14 particles with the Riesz repulsion 1/r² in a periodic 3D cell

14 identical classical particles lie in a periodic cell of volume 14, which is a cube. They and their images interact by v(r) = 1/r², in a uniform neutralizing background. Enclose e₀, the least value of the energy per particle e.

Bounds, including those on the frustration, are rounded outwards (lower ones down, upper ones up). Gaps come from the printed bounds.

The edges are 2.41, 2.41, 2.41, and the wave exp(2πik·x) with indices (n₁ n₂ n₃) has k² = q/5.809, where q = n₁² + n₂² + n₃². Take Ewald's split v = s + w with s = ∫ exp(−τr²) dτ over τ > π, and let a hat denote the Fourier transform. Then e = b + ½ Σ s(r) + ½ Σ m ŵ(k). The first sum is over a particle's partners and images, averaged over particles, and the second over k ≠ 0, with m = |Σ exp(2πik·x)|²/196. The constant is b = [−ŝ(0) − w(0)]/2 = −4.71239. Both sums are nonnegative, so e₀ ≥ −4.713.

A Bravais lattice fits if its reciprocal basis has integer indices with determinant ±14. The best found are:
basis | q | first three r (partners) | ½ Σ s | ½ Σ m ŵ | e, at most
(1 −1 −2) (2 −1 1) (1 2 −1) | 6, 6, 6 | 1.018 (6), 1.288 (6), 1.578 (6) | 0.1217 | 0.1091 | −4.4815
(1 0 2) (2 −1 −1) (2 2 0) | 5, 6, 8 | 0.943 (2), 1.033 (2), 1.142 (2) | 0.1324 | 0.1210 | −4.4589
(2 1 0) (1 −1 −2) (0 2 −2) | 5, 6, 8 | 0.927 (2), 1.033 (2), 1.142 (2) | 0.1378 | 0.1225 | −4.4520
(1 0 2) (1 2 0) (2 −1 −2) | 5, 5, 9 | 0.843 (2), 1.102 (2), 1.155 (2) | 0.191 | 0.153 | −4.368
The best of 304 numerical descents is lower by 0.0095. A particle's nearest partners average 3.43 at 0.98, 5.14 at 1.19, 1.71 at 1.21 and 3.43 at 1.31, and its verified energy gives e₀ ≤ −4.4910.

Following Delsarte and Yudin, move a function g(x) = Σ g_k cos(2πk·x)/14 from the first sum to the second. Both stay nonnegative if g lies below s summed over images and g_k ≥ −ŵ(k), and the bound rises by [g₀ − g(0)]/2. Linear programs find g, and Taylor bounds on boxes prove the inequality. Gaps are relative to the 0.221 between b and the upper bound. Unused waves have g_k = 0, so their ½ Σ m ŵ is dropped, which is listed for the best trial on the same scale. The relaxed (dual) optimum can give an unused wave an impossible m ≤ −0.002, and the first with k² < 5.5 is named.
q up to | waves | lower bound | gap | dropped | violated | seconds
2 | 18 | −4.678 | 85% | 46% | m(1 1 1) = −0.43 | 0.2
4 | 32 | −4.627 | 62% | 44% | m(2 1 0) = −0.064 | 0.2
6 | 80 | −4.5794 | 40% | 12% | m(3 1 1) = −0.099 | 0.2
14 | 250 | −4.5269 | 16% | under 0.1% | m(4 1 0) = −0.017 | 0.4
21 | 436 | −4.5260 | 16% | under 0.1% | m(5 1 0) = −0.059 | 0.6
27 | 618 | −4.5258 | 16% | under 0.1% | – | 0.99
So −4.5258 ≤ e₀ ≤ −4.4910.

Some waves of the best certificate, with m averaged over those related by symmetry (uncertified; 0 means zero within the solvers' tolerance):
indices | number | q | k | ŵ | ŵ + g_k | m, relaxed | m, trial
(1 0 0) | 6 | 1 | 0.415 | 2.26 | 2.30 | 0 | 0
(1 1 0) | 12 | 2 | 0.587 | 0.757 | 0.720 | 0 | 0.00054
(1 1 1) | 8 | 3 | 0.719 | 0.313 | 0.249 | 0 | 0
(2 0 0) | 6 | 4 | 0.830 | 0.142 | 0.0808 | 0 | 0.0093
(2 1 0) | 24 | 5 | 0.928 | 0.0679 | 0.015 | 0 | 0
(2 1 1) | 24 | 6 | 1.016 | 0.0335 | 0 | 0.13 | 0.18
(2 2 0) | 12 | 8 | 1.174 | 0.00874 | 0 | 0.55 | 0.39
(2 2 1) | 24 | 9 | 1.245 | 0.00456 | 0 | 0.069 | 0
(3 0 0) | 6 | 9 | 1.245 | 0.00456 | 0 | 0.24 | 0
(3 1 0) | 24 | 10 | 1.312 | 0.00241 | 0 | 0.047 | 0.16
(2 2 2) | 8 | 12 | 1.437 | 0.000688 | 0.0037 | 0 | 0.20
Over all waves, and from unrounded values, the trial's ½ Σ (ŵ + g_k) m is 30% of the gap, with 8% from (2 2 2), and its pairs' s − g is the rest.

The infinite fcc crystal has e = −4.5372. This cell provably frustrates it, by between 0.011 and 0.047 per particle.